Enclosing the natural occupation numbers of sextet CrF

CrF has a bond of 1.79 Å, with z pointing from Cr to F. Ĥ is the Coulomb Hamiltonian of 13 electrons (20 more are frozen) in 10 orbitals: 7σ² 8σ² 3π⁴ 9σ¹ 4π² 1δ² of Hartree–Fock (ROHF) in def2-TZVP, and the virtual combination closest to the MINAO space. Its rounded integrals define a finite-basis problem, not the continuum one. Energies are in mEh, with totals counted from E(ROHF) = −1142.859 Eh. The spin-averaged Fock levels are 7σ −1454 (95% on F), 8σ −579 (94% on F), 3π −555 (98% on F), 9σ −111 (98% on Cr), 4π −104 (98% on Cr), 1δ −94 (100% on Cr) and 10σ 273 (93% on Cr). Percentages are uncertified weights of orbitals on atoms and, below, of vectors in excitations i → a of the ROHF determinant (only the largest are listed).

ψ is the lowest of 522 ⁶A₁ states (in C₂v), and n₁ ≥ … ≥ n₁₀ are the eigenvalues of its spin-summed one-electron density matrix. Given sharp floors L under its energy and β under the next level, bound them from the energies E and occupations of trial states φ: configuration interaction truncated by excitation rank. Bounds are rounded outwards. Widths are taken from the printed bounds; other table entries, intermediate steps and diagnostics use unrounded values.

The margin (±) from Weyl's inequality is rounded up.

The second ⁶A₁ level (99.8% 1δ → 10σ), rounded down, is β = 88. A verified Cholesky factorization of Ĥ − β plus a rank-one term proves that only ψ lies below it (this step needs the whole matrix, and is not timed below). A converged Temple bound gives L ≈ −3.810. By Eckart, the angle between φ and ψ has sin²θ ≤ (E − L)/(β − L). Half of any orbital's occupation is a probability, sin²α, and no measurement separates two states by more than their angle, so α moves by at most θ. By min–max this holds for each n_k.

CISD lies 0.098841 above L, so θ ≤ arcsin √(0.098841/91.810) ≈ 0.03282. Its n₁₀ = 0.00462 has α = 0.0481, so ψ's lies between 2 sin²(0.0481 − θ) and 2 sin²(0.0481 + θ), in [0.0004, 0.0131]. Its n₄ = 1.99570 has α = 1.5244, so ψ's lies between 2 sin²(1.5244 − θ) and 2 sin²(1.5244 + θ), in [1.987, 2]. Weyl's inequality with the trace distance gives only n₁₀ = 0.0046 ± 0.0657, which does not even prove it positive. The last column divides by the uncertified true n₁₀ = 0.00484.
φ | dimension | ms to find φ | E − L | θ ≤ | true θ (uncertified) | n₄ of φ | of ψ | n₁₀ of φ | of ψ | width/n₁₀
ROHF | 1 | <0.1 | 3.81 | 0.206 | 0.066 | 2 | [1.917, 2] | 0 | [0, 0.083] | 17
CIS | 21 | 0.2 | 3.08 | 0.185 | 0.049 | 1.9986 | [1.912, 2] | 0.0014 | [0, 0.088] | 18
CISD | 119 | 0.7 | 0.0988 | 0.0329 | 0.0057 | 1.9957 | [1.987, 2] | 0.0046 | [0.0004, 0.0131] | 2.6
CISDT | 349 | 5 | 0.000297 | 0.00180 | 0.00022 | 1.9955 | [1.99516, 1.99585] | 0.0048 | [0.00449, 0.00520] | 0.15

With CISDT's θ ≤ 0.00180:
occupation | φ's natural orbital | in φ | α | in ψ
n₁ | 95% 7σ | 2.0000 | 1.5666 | [1.999927, 1.999989]
n₂, n₃ | 100% 3π | 1.9996 | 1.5563 | [1.99946, 1.99968]
n₄ | 95% 8σ | 1.9955 | 1.5234 | [1.99516, 1.99585]
n₅, n₆ | 100% 4π | 1.0004 | 0.7856 | [0.9967, 1.0040]
n₇, n₈ | 100% 1δ | 1.0000 | 0.7854 | [0.9963, 1.0036]
n₉ | 100% 9σ | 0.9998 | 0.7853 | [0.9961, 1.0034]
n₁₀ | 100% 10σ | 0.0048 | 0.0492 | [0.00449, 0.00520]

Between 0.02 and 1.98, a common rule for choosing active orbitals, lie n₅ to n₉, and provably no others. Lowering L by 0.1 would widen n₁₀ to [0.0005, 0.0136], by 1 to [0, 0.047] and by 10 to [0, 0.259].

Varying Cr–F, with new orbitals, CISDT gives:
Cr–F | E − L | β − L | θ ≤ | n₄ of φ | of ψ | n₁₀ of φ | of ψ
1.60 Å | 0.000819 | 130 | 0.00252 | 1.9930 (8σ) | [1.9923, 1.9936] | 0.0075 (10σ) | [0.0069, 0.0082]
1.79 Å | 0.000297 | 92 | 0.00180 | 1.9955 (8σ) | [1.99516, 1.99585] | 0.0048 (10σ) | [0.00449, 0.00520]
2.00 Å | 7.85×10⁻⁵ | 65 | 0.00110 | 1.9971 (8σ) | [1.99690, 1.99724] | 0.0031 (10σ) | [0.00293, 0.00328]
2.10 Å | 4.02×10⁻⁵ | 57 | 0.000843 | 1.9976 (8σ) | [1.99746, 1.99771] | 0.0025 (10σ) | [0.00240, 0.00265]

So n₁₀ falls at each step from 1.60 Å to 2.10 Å.